The second D level of four bosons on a centre of charge 9, from its neighbours in Z

Four identical spinless bosons of unit mass and charge −1 move around a fixed charge Z = 9. In the continuum and in atomic units, H = Σᵢ(pᵢ²/2 − 9/rᵢ) + Σᵢ<ⱼ 1/rᵢⱼ. The sector D has L = 2 and even parity, with multiplets at E₁ ≤ E₂ ≤ …. Separate calculations give lower bounds on Y = E₁ + E₂ for two other values of the attracting charge Z, and for each two orthonormal trial states whose sums have kinetic energy at most T, ⟨Σ1/rᵢ⟩ at least A and repulsion at most B:
Z | Y ≥ | T | A | B
6 | −87.9943 | 87.8848 | 32.7721 | 20.8635
10 | −268.3717 | 268.3599 | 57.4655 | 37.9357
For Z = 9 it's also known that −107.4609 ≤ E₁ ≤ −107.4214.
What do these prove about E₂ at Z = 9, with no new integrals?

Bounds are rounded outwards (lower ones down, upper ones up), with square roots rounded up and Y/Z² down. Gaps come from the printed bounds.

E₂ isn't a minimum over states, but by Ky Fan's principle Y is a minimum over orthonormal pairs (in one component of each multiplet), so each row gives an upper bound T − 9A + B. Shrinking all lengths by s makes that s²T − s(9A − B), whose least value is −(9A − B)²/(4T).
From Z = 6: 9A − B = 274.0854, so Y ≤ −186.2006 as it stands, and Y ≤ −213.6968 at s ≈ 1.5593.
From Z = 10: 9A − B = 479.2538, so Y ≤ −210.8939 as it stands, and Y ≤ −213.9703 at s ≈ 0.8929.

Without repulsion the sector begins with 1s³3d at −126; 1s³4d at −124.0313, so Y ≥ −(889/288)Z² ≥ −250.0313. Gaps below are measured from −213.9703, relative to the 36.0610 between these two.

1. In lengths 1/Z, H/Z² has a unit attracting charge and a positive repulsion of strength 1/Z. So Y/Z² can only rise as Z falls, and Y ≥ (9/10)² × (−268.3717) ≥ −217.3811, a gap of 9.5%.
2. A minimum of linear functions of Z is concave, and lies above its chords. As 9 = (1/4)·6 + (3/4)·10, Y ≥ (1/4)(−87.9943) + (3/4)(−268.3717) ≥ −223.2774, a gap of 26%. Even −(889/288)Z² alone would lose (889/288) × 3 × 1 = 9.26 to this chord, against the 9.31 lost here.
3. Likewise Y/Z² is concave in 1/Z. As 1/9 = (1/6)/6 + (5/6)/10, Y ≥ 81[(1/6)(−2.4442862) + (5/6)(−2.6837170)] ≥ −214.1488, a gap of 0.49%.
4. By the dilation above, √(−Y) is a maximum of the linear functions (ZA − B)/(2√T), so it's convex in Z. Then √(−Y) ≤ (1/4) × 9.380528 + (3/4) × 16.382055, and Y ≥ −214.0859, a gap of 0.32%.
5. Its slope never exceeds the limit √(889/288), so Z = 6 alone gives √(−Y) ≤ 9.380528 + 3 × 1.756931, and Y ≥ −214.6613, a gap of 1.9%.

Thus −214.0859 ≤ Y ≤ −213.9703, by step 4. Subtracting the opposite bounds on E₁ gives −106.6645 ≤ E₂ ≤ −106.5094, and E₂ − E₁ ≥ 0.7569. Uncertified, an interpolation of separate variational energies at Z = 4, 6, 10 and 18 gives Y ≈ −213.9810, and step 4 with those energies as inputs gives −214.0351. So of the gap of 0.1156, about 0.0107 is in the borrowed trial states, 0.0541 in the chord and 0.0508 in the given lower bounds.